Order of two Bloch levels at L in a face-centred cubic lattice with space group Fm3̄m

A particle in the infinite continuum has H = −∇² + V, with

V = 0.8 C₁ − 0.8 C₂
C₁ = cos 2x + cos 2y + cos 2z
C₂ = cos 3x cos y cos z + cyclic

Lengths are in units of a/2π and energies of (2πħ/a)²/2m, for a cube of side a. Reciprocal vectors G = (h, j, l) have integer entries that are all even or all odd, and |G|² = h² + j² + l².

At Bloch vector k = (1/2, 1/2, 1/2), sector A is even under (x, y, z) → (y, x, z), and odd under (−z, −y, −x). Sector B is even under (z, y, x) and (−x, −z, −y). Bound their lowest levels, E_A and E_B, and Δ = E_B − E_A. “+ cyclic” adds the two images, under x → y → z → x, of all the terms before it in its sum.

Bounds are rounded outwards (lower ones down, upper ones up). Percentages, and bounds on Δ for this V, come from the printed numbers.

Term by term V ≥ −(0.8×3 + 0.8×3) = −4.8, and subdividing the cell proves V ≥ v = −2.41.

Sector A has symmetrized waves of kinetic energy 0.75, 2.75, 4.75, …, of which 17 are needed.

function | kinetic energy t | mean square
f₁ = sin(x/2 + y/2 + z/2) | 0.75 | 1/2
f₂ = sin(3x/2 − y/2 − z/2) + cyclic | 2.75 | 3/2
f₃ = sin(3x/2 + 3y/2 − z/2) + cyclic | 4.75 | 3/2
f₄ = sin(5x/2 + y/2 + z/2) + cyclic | 6.75 | 3/2
f₅ = sin(3x/2 + 3y/2 + 3z/2) | 6.75 | 1/2
f₆ = sin(5x/2 − 3y/2 + z/2) + sin(5x/2 + y/2 − 3z/2) + cyclic | 8.75 | 3
f₇ = sin(5x/2 − 3y/2 − 3z/2) + cyclic | 10.75 | 3/2
f₈ = sin(7x/2 − y/2 − z/2) + cyclic | 12.75 | 3/2
f₉ = sin(5x/2 + 5y/2 + z/2) + cyclic | 12.75 | 3/2
f₁₀ = sin(7x/2 + 3y/2 − z/2) + sin(7x/2 − y/2 + 3z/2) + cyclic | 14.75 | 3
f₁₁ = sin(5x/2 + 5y/2 − 3z/2) + cyclic | 14.75 | 3/2
f₁₂ = sin(7x/2 + 3y/2 + 3z/2) + cyclic | 16.75 | 3/2
f₁₃ = sin(7x/2 − 5y/2 − z/2) + sin(7x/2 − y/2 − 5z/2) + cyclic | 18.75 | 3
f₁₄ = sin(9x/2 + y/2 + z/2) + cyclic | 20.75 | 3/2
f₁₅ = sin(7x/2 − 5y/2 + 3z/2) + sin(7x/2 + 3y/2 − 5z/2) + cyclic | 20.75 | 3
f₁₆ = sin(9x/2 − 3y/2 + z/2) + sin(9x/2 + y/2 − 3z/2) + cyclic | 22.75 | 3
f₁₇ = sin(9x/2 − 3y/2 − 3z/2) + cyclic | 24.75 | 3/2

C₁f₁ = −(1/2) f₂ + (1/2) f₄
C₂f₁ = −(1/8) f₄ − (1/8) f₆ − (1/8) f₇ + (1/8) f₈ + (1/8) f₁₀ + (1/8) f₁₂
Vf₁ = −0.4 f₂ + 0.5 f₄ + 0.1 f₆ + 0.1 f₇ − 0.1 f₈ − 0.1 f₁₀ − 0.1 f₁₂
C₁f₂ = −(3/2) f₁ + f₃ − (1/2) f₆ + (1/2) f₈
C₂f₂ = −(1/8) f₂ − (1/4) f₃ + (1/4) f₄ − (3/8) f₅ + (1/8) f₆ − (1/4) f₈ + (1/4) f₉ − (1/8) f₁₀ + (1/4) f₁₁ − (1/8) f₁₃ + (1/8) f₁₄ − (1/8) f₁₅ + (1/8) f₁₆ + (1/8) f₁₇
Vf₂ = −1.2 f₁ + 0.1 f₂ + f₃ − 0.2 f₄ + 0.3 f₅ − 0.5 f₆ + 0.6 f₈ − 0.2 f₉ + 0.1 f₁₀ − 0.2 f₁₁ + 0.1 f₁₃ − 0.1 f₁₄ + 0.1 f₁₅ − 0.1 f₁₆ − 0.1 f₁₇

So f₁ has energy θ = 0.75, and squared couplings (after normalization) w₂ = 0.4²×3 = 0.48, w₄ = 0.5²×3 = 0.75, w₆ = 0.1²×6 = 0.06, w₇ = 0.1²×3 = 0.03, w₈ = 0.1²×3 = 0.03, w₁₀ = 0.1²×6 = 0.06 and w₁₂ = 0.1²×3 = 0.03. Orthogonal to f₁ and f₂, H ≥ t + v ≥ 4.75 − 2.41 = 2.34. So E = 0.34 is a lower bound if the Schur complement of H − E on f₁ and f₂ is nonnegative. Each other function lowers that by at most the product of its couplings over t + v − E, which leaves 1/2 × [[a, b], [b, c]], with
a = 0.41 − 0.75/4 − 0.06/6 − 0.03/8 − 0.03/10 − 0.06/12 − 0.03/14 ≥ 0.1986
c = 7.53 − 3/2 − 0.21/4 − 1.5/6 − 1.2/10 − 0.18/12 − 0.06/16 − 0.09/18 − 0.06/20 − 0.03/22 ≥ 5.5793
|b| = |−1.2 + 0.3/4 + 0.3/6 + 0.18/10 + 0.06/12| ≤ 1.052
As a > 0 and ac ≥ b², E_A ≥ 0.34. From above, f₁ + u f₂ has energy (0.75 − 2.4 u + 8.55 u²)/(1 + 3 u²), and u = 0.17 gives E_A ≤ 0.543.

Sector B starts at t = 0.75, 2.75, 4.75, …, of which 17 are needed.

function | t | mean square
g₁ = cos(x/2 + y/2 + z/2) | 0.75 | 1/2
g₂ = cos(3x/2 − y/2 − z/2) + cyclic | 2.75 | 3/2
g₃ = cos(3x/2 + 3y/2 − z/2) + cyclic | 4.75 | 3/2
g₄ = cos(5x/2 + y/2 + z/2) + cyclic | 6.75 | 3/2
g₅ = cos(3x/2 + 3y/2 + 3z/2) | 6.75 | 1/2
g₆ = cos(5x/2 − 3y/2 + z/2) + cos(5x/2 + y/2 − 3z/2) + cyclic | 8.75 | 3
g₇ = cos(5x/2 − 3y/2 − 3z/2) + cyclic | 10.75 | 3/2
g₈ = cos(7x/2 − y/2 − z/2) + cyclic | 12.75 | 3/2
g₉ = cos(5x/2 + 5y/2 + z/2) + cyclic | 12.75 | 3/2
g₁₀ = cos(7x/2 + 3y/2 − z/2) + cos(7x/2 − y/2 + 3z/2) + cyclic | 14.75 | 3
g₁₁ = cos(5x/2 + 5y/2 − 3z/2) + cyclic | 14.75 | 3/2
g₁₂ = cos(7x/2 + 3y/2 + 3z/2) + cyclic | 16.75 | 3/2
g₁₃ = cos(7x/2 − 5y/2 − z/2) + cos(7x/2 − y/2 − 5z/2) + cyclic | 18.75 | 3
g₁₄ = cos(9x/2 + y/2 + z/2) + cyclic | 20.75 | 3/2
g₁₅ = cos(7x/2 − 5y/2 + 3z/2) + cos(7x/2 + 3y/2 − 5z/2) + cyclic | 20.75 | 3
g₁₆ = cos(9x/2 − 3y/2 + z/2) + cos(9x/2 + y/2 − 3z/2) + cyclic | 22.75 | 3
g₁₇ = cos(9x/2 − 3y/2 − 3z/2) + cyclic | 24.75 | 3/2

C₁g₁ = (1/2) g₂ + (1/2) g₄
C₂g₁ = (1/8) g₄ + (1/8) g₆ + (1/8) g₇ + (1/8) g₈ + (1/8) g₁₀ + (1/8) g₁₂
Vg₁ = 0.4 g₂ + 0.3 g₄ − 0.1 g₆ − 0.1 g₇ − 0.1 g₈ − 0.1 g₁₀ − 0.1 g₁₂
C₁g₂ = (3/2) g₁ + g₃ + (1/2) g₆ + (1/2) g₈
C₂g₂ = (1/8) g₂ + (1/4) g₃ + (1/4) g₄ + (3/8) g₅ + (1/8) g₆ + (1/4) g₈ + (1/4) g₉ + (1/8) g₁₀ + (1/4) g₁₁ + (1/8) g₁₃ + (1/8) g₁₄ + (1/8) g₁₅ + (1/8) g₁₆ + (1/8) g₁₇
Vg₂ = 1.2 g₁ − 0.1 g₂ + 0.6 g₃ − 0.2 g₄ − 0.3 g₅ + 0.3 g₆ + 0.2 g₈ − 0.2 g₉ − 0.1 g₁₀ − 0.2 g₁₁ − 0.1 g₁₃ − 0.1 g₁₄ − 0.1 g₁₅ − 0.1 g₁₆ − 0.1 g₁₇

Here θ = 0.75, and w₂ = 0.4²×3 = 0.48, w₄ = 0.3²×3 = 0.27, w₆ = 0.1²×6 = 0.06, w₇ = 0.1²×3 = 0.03, w₈ = 0.1²×3 = 0.03, w₁₀ = 0.1²×6 = 0.06 and w₁₂ = 0.1²×3 = 0.03. Keeping g₁ and g₂, with E = 0.387 below 4.75 − 2.41:
a = 0.363 − 0.27/3.953 − 0.06/5.953 − 0.03/7.953 − 0.03/9.953 − 0.06/11.953 − 0.03/13.953 ≥ 0.2706
c = 6.789 − 1.08/1.953 − 0.21/3.953 − 0.54/5.953 − 0.24/9.953 − 0.18/11.953 − 0.06/15.953 − 0.09/17.953 − 0.06/19.953 − 0.03/21.953 ≥ 6.0398
|b| = |1.2 + 0.18/3.953 + 0.18/5.953 + 0.06/9.953 − 0.06/11.953| ≤ 1.2768
As a > 0 and ac ≥ b², E_B ≥ 0.387. From above, g₁ + u g₂ has energy (0.75 + 2.4 u + 7.95 u²)/(1 + 3 u²), and u = −0.19 gives E_B ≤ 0.525.

So far −0.156 ≤ Δ ≤ 0.185, which leaves the order open. Now let P project on a sector's n functions of least kinetic energy, listed above or not. Ritz's upper bound ignores the rest. Schur's lower bound keeps the couplings to them, but lowers V to −2.41 among them. Aronszajn's lowers W = V + 2.41 ≥ 0 to WP(PWP)⁻¹PW, and also bounds the second level, which Temple's inequality needs.

sector | n | Ritz (upper) | Schur | Aronszajn | Temple | (upper − best lower)/splitting | time
A | 1 | 0.75 | −0.25 | −0.10 | −2.93 | 4728% | 6 ms
A | 3 | 0.53 | 0.35 | 0.37 | 0.14 | 890% | 5 ms
A | 7 | 0.4244 | 0.4160 | 0.4161 | 0.3751 | 46% | 6 ms
A | 16 | 0.41765 | 0.41741 | 0.41742 | 0.41515 | 1.3% | 7 ms
A | 39 | 0.41744500 | 0.41744454 | 0.41744454 | 0.41743527 | 0.0026% | 10 ms
A | 86 | 0.41744457 | 0.41744456 | 0.41744456 | 0.41744456 | 5.6×10⁻⁵% | 20 ms
B | 1 | 0.75 | −0.21 | −0.08 | −1.18 | 4617% | 5 ms
B | 3 | 0.52 | 0.39 | 0.40 | 0.22 | 668% | 6 ms
B | 7 | 0.445 | 0.433 | 0.433 | 0.386 | 67% | 5 ms
B | 16 | 0.43566 | 0.43539 | 0.43539 | 0.43299 | 1.5% | 7 ms
B | 39 | 0.43542172 | 0.43542099 | 0.43542099 | 0.43540720 | 0.0041% | 8 ms
B | 86 | 0.43542104 | 0.43542103 | 0.43542103 | 0.43542103 | 5.6×10⁻⁵% | 21 ms

Hence 0.01797646 ≤ Δ ≤ 0.01797648, and A is lower. Among all the levels at this k (uncertified), E_A is band 1 and E_B is band 2.

First-order perturbation theory gives Δ = 0, missing the splitting. Second order gives 0.75 − 0.48/2 − 0.75/6 − 0.06/8 − 0.03/10 − 0.03/12 − 0.06/14 − 0.03/16 ≈ 0.3658 for A, which is provably too low, by about 287% of |Δ|. For B it gives 0.75 − 0.48/2 − 0.27/6 − 0.06/8 − 0.03/10 − 0.03/12 − 0.06/14 − 0.03/16 ≈ 0.4458, which is provably too high, by about 58% of |Δ|.

With λV in place of V, the two unrounded second-order sums predict Δ ≈ 0.08 λ².

λ | predicted | certified Δ
−1 | 0.0800 | [0.204, 0.205]
0.25 | 0.00500 | [0.00360, 0.00361]
0.5 | 0.0200 | [0.0100, 0.0101]
1 | 0.0800 | [0.0179, 0.0180]
2 | 0.320 | [0.0120, 0.0121]
4 | 1.28 | [0.00152, 0.00153]